Seven quantum particles joined as a network of 8 bonds: bounds from springs

Seven distinguishable particles of mass 1 move in the three-dimensional continuum at zero total momentum. They are bonded along 12, 14, 15, 24, 25, 27, 35, 36, and H = Σpᵢ²/2mᵢ + Σ_bonds v(r), with ħ = 1. Bound the ground-state energy E for v = ln r and v = r³.

Bounds are rounded outwards (lower ones down, upper ones up), and the constants in their formulas in the safe direction. Percentages come from the printed numbers.

If the kinetic energy is at least Σap², with each p conjugate to its bond, then E is at least the sum of the lowest levels e(a) of ap² + v. The naive split divides each particle's 1/2m equally among its bonds. Any springs kr²/2 on the bonds give a split that wastes nothing: if their ground state has ⟨r²⟩ = (3/2)D on a bond, then a = kD²/2 and p = Σₗ⟨rₗ·r⟩pₗ/⟨r²⟩ (optimized Hall–Post). In the tables D, a and e are rounded down in turn, and sums count each bond of a row. For k = 1 the normal modes' z = ω² solve (z − 2)(z⁵ − 14z⁴ + 70z³ − 148z² + 120z − 28) = 0, and are 0.386, 1.06, 2, 3.07, 4.36, 5.13, so Σω = ΣD ≈ 9.17.
bonds | naive a | D | a
12 | 1/6 + 1/8 = 7/24 | 0.975534 | 0.475833
14 | 1/6 + 1/4 = 5/12 | 1.101640 | 0.606805
15 | 1/6 + 1/6 = 1/3 | 1.062695 | 0.564660
24 | 1/8 + 1/4 = 3/8 | 1.078203 | 0.581260
25 | 1/8 + 1/6 = 7/24 | 1.034265 | 0.534852
27 | 1/8 + 1/2 = 5/8 | 1.305716 | 0.852447
35 | 1/4 + 1/6 = 5/12 | 1.254733 | 0.787177
36 | 1/4 + 1/2 = 3/4 | 1.355194 | 0.918275

For v = ln r, scaling gives e(a) ≥ 1.04433 + (ln a)/2. The best springs obey k ∝ 1/D, solved by iteration (0.05 s) and rounded.
bond | naive e | e at k = 1 | tuned k | D | a | e
12 | 0.4282 | 0.6729 | 1 | 1.00899 | 0.50903 | 0.7067
14 | 0.6065 | 0.7945 | 0.86 | 1.17301 | 0.59165 | 0.7819
15 | 0.4950 | 0.7585 | 0.9 | 1.11889 | 0.56336 | 0.7574
24 | 0.5539 | 0.7730 | 0.88 | 1.14784 | 0.57971 | 0.7717
25 | 0.4282 | 0.7314 | 0.93 | 1.08868 | 0.55112 | 0.7464
27 | 0.8093 | 0.9645 | 0.62 | 1.63382 | 0.82750 | 0.9496
35 | 0.6065 | 0.9246 | 0.66 | 1.53102 | 0.77352 | 0.9159
36 | 0.9004 | 1.0017 | 0.56 | 1.80174 | 0.90895 | 0.9965
Summing over bonds gives E ≥ 4.8280 (naive), 6.6211 (k = 1) and 6.6261 (tuned k). Parabolas α + 0.436 kr²/2 that touch v lie above it, so envelope theory gives Σα + (3/2)Σω ≤ 0.2855 + 12.1198 × √0.436, and E ≤ 8.2883. A Gaussian with variances sD has ⟨H⟩ ≤ 3.0300/s + 4 ln s + 3.9233, so E ≤ 6.8124 at s = 0.757. Write it as exp(−ρ²/4s). Any function of this hyperradius ρ sees at most −0.67334∇² + 8 ln ρ − 7.4118 in 18 dimensions, the operator that reproduces those terms, so E ≤ 6.7756.
Thus 6.6261 ≤ E ≤ 6.7756. Relative to ⟨T⟩ = 4, the three splits fall short by 49%, 3.9% and 3.7%, and the envelope misses by 38%. Tuning the springs closes 3% of the gap left at k = 1.

For v = r³, scaling gives e(a) ≥ 3.45056 a^(3/5). The best springs obey k ∝ √D, solved by iteration (0.06 s) and rounded.
bond | naive e | e at k = 1 | tuned k | D | a | e
12 | 1.647 | 2.20984 | 0.87 | 1.032257 | 0.463516 | 2.17534
14 | 2.040 | 2.55693 | 0.92 | 1.153866 | 0.612447 | 2.57116
15 | 1.784 | 2.44884 | 0.91 | 1.115968 | 0.566649 | 2.45401
24 | 1.915 | 2.49179 | 0.91 | 1.130588 | 0.581594 | 2.49265
25 | 1.647 | 2.37044 | 0.9 | 1.086779 | 0.531489 | 2.36149
27 | 2.602 | 3.13537 | 0.99 | 1.317010 | 0.858585 | 3.14890
35 | 2.040 | 2.98904 | 0.97 | 1.276425 | 0.790191 | 2.99591
36 | 2.903 | 3.27848 | 1 | 1.356444 | 0.919970 | 3.28211
Summing over bonds gives E ≥ 16.578 (naive), 21.48073 (k = 1) and 21.48157 (tuned k). Parabolas α + 3.2 kr²/2 that touch v lie below it, so envelope theory gives Σα + (3/2)Σω ≥ −3.979 + 13.320 × √3.2, and E ≥ 19.848. A Gaussian with variances sD has ⟨H⟩ ≤ 3.3302/s + 65.973 s^(3/2), so E ≤ 21.554 at s = 0.258. Functions of its hyperradius see at most −0.74005∇² + 0.82987 ρ³ in 18 dimensions, so E ≤ 21.536.
Thus 21.48157 ≤ E ≤ 21.536. Relative to the best upper bound, the three splits fall short by 23%, 0.26% and 0.25%, and the envelope misses by 7.8%. Tuning the springs closes 2% of the gap left at k = 1.